Four strictly correlated electrons in a row of two Gaussian dots

On a continuous line, the density ρ is a sum of normalized peaks, with weights 3 for exp(−2x²) and 1 for exp(−(x − 2)²). Pairs at distance d repel with w = 1/(d + 1). V is the least mean repulsion of any plan, a joint distribution of the four positions with density ρ.

Bounds on the repulsion are rounded outwards (lower ones down, upper ones up), but the terms of a sum to the nearest. Gaps come from the printed numbers.

Let N(x) be the mean number to the left of x. For falling, convex w, Seidl's plan is optimal (Colombo, De Pascale and Di Marino): draw t uniformly from (0, 1), and put the electrons where N(x) = t, t + 1, t + 2 and t + 3. It keeps the count in every interval as steady as whole numbers allow. Here the electrons' territories meet at x = −0.22, 0.21 and 0.98.

To bound its energy, cut t into K equal slices. Since w is convex, a pair's mean repulsion in a slice is at least w at its mean distance (Jensen), and at most the chord of w there, drawn across all distances that the positions' ranges allow (w at the least, if they are unbounded). For K = 5, with the chords from unrounded positions:
t | ranges of the positions | mean positions | repulsion ≥ | ≤
0 to 0.2 | −∞ to −0.75, −0.22 to −0.13, 0.21 to 0.31, 0.98 to 1.42 | −0.970, −0.171, 0.259, 1.194 | 0.5559 + 0.4486 + 0.3161 + 0.6993 + 0.4228 + 0.5168 ≥ 2.959 | 3.185
0.2 to 0.4 | −0.75 to −0.56, −0.13 to −0.04, 0.31 to 0.41, 1.42 to 1.82 | −0.6448, −0.0847, 0.3591, 1.6289 | 0.6410 + 0.4990 + 0.3055 + 0.6926 + 0.3685 + 0.4406 ≥ 2.947 | 2.970
0.4 to 0.6 | −0.56 to −0.42, −0.04 to 0.04, 0.41 to 0.54, 1.82 to 2.18 | −0.485, −0.001, 0.475, 2.000 | 0.6739 + 0.5102 + 0.2869 + 0.6775 + 0.3332 + 0.3960 ≥ 2.877 | 2.894
0.6 to 0.8 | −0.42 to −0.31, 0.04 to 0.12, 0.54 to 0.71, 2.18 to 2.60 | −0.365, 0.083, 0.620, 2.376 | 0.6906 + 0.5038 + 0.2673 + 0.6506 + 0.3037 + 0.3628 ≥ 2.778 | 2.797
0.8 to 1 | −0.31 to −0.22, 0.12 to 0.21, 0.71 to 0.98, 2.60 to ∞ | −0.263, 0.168, 0.832, 2.990 | 0.6988 + 0.4773 + 0.2351 + 0.6010 + 0.2616 + 0.3167 ≥ 2.590 | 2.732

Averaging over the slices, with the last upper bound standing for V in gap/V:
K | V ≥ | V ≤ | gap/V | time
1 | 2.80 | 4.49 | 60% | 0.01 s
2 | 2.82 | 3.23 | 14% | 0.01 s
5 | 2.8302 | 2.9156 | 3.0% | 0.03 s
20 | 2.8338 | 2.8439 | 0.36% | 0.1 s
100 | 2.83427 | 2.83543 | 0.041% | 0.4 s
500 | 2.834326 | 2.834486 | 0.0056% | 2 s

The dual certificate is the Kantorovich potential u, whose slope at x is the leftward force from the other electrons when one is at x. With u(−∞) = 0, uncertified and from unrounded positions:
x | ρ | N(x) | the others | u′ | u
−1 | 0.32 | 0.068 | −0.2, 0.2, 1.1 | 0.60 | 1.34
−0.5 | 1.5 | 0.476 | 0.0, 0.5, 2.0 | 0.80 | 1.70
0 | 2.4 | 1.502 | −0.5, 0.5, 2.0 | 0.12 | 1.98
0.5 | 1.5 | 2.541 | −0.5, 0.0, 2.1 | −0.56 | 1.84
1 | 0.53 | 3.010 | −1.4, −0.2, 0.2 | −0.61 | 1.58
1.5 | 0.47 | 3.236 | −0.7, −0.1, 0.3 | −0.46 | 1.31
2 | 0.56 | 3.500 | −0.5, 0.0, 0.5 | −0.35 | 1.11
2.5 | 0.44 | 3.760 | −0.3, 0.1, 0.7 | −0.28 | 0.96
3 | 0.21 | 3.921 | −0.3, 0.2, 0.9 | −0.22 | 0.83
3.5 | 0.059 | 3.983 | −0.2, 0.2, 1.0 | −0.18 | 0.73

Moving the peaks, with their shapes fixed (K = 200):
centres | V ≥ | V ≤
0, 1 | 3.27464 | 3.27524
0, 1.5 | 3.03926 | 3.03980
0, 3 | 2.55889 | 2.55934
0, 4 | 2.39733 | 2.39786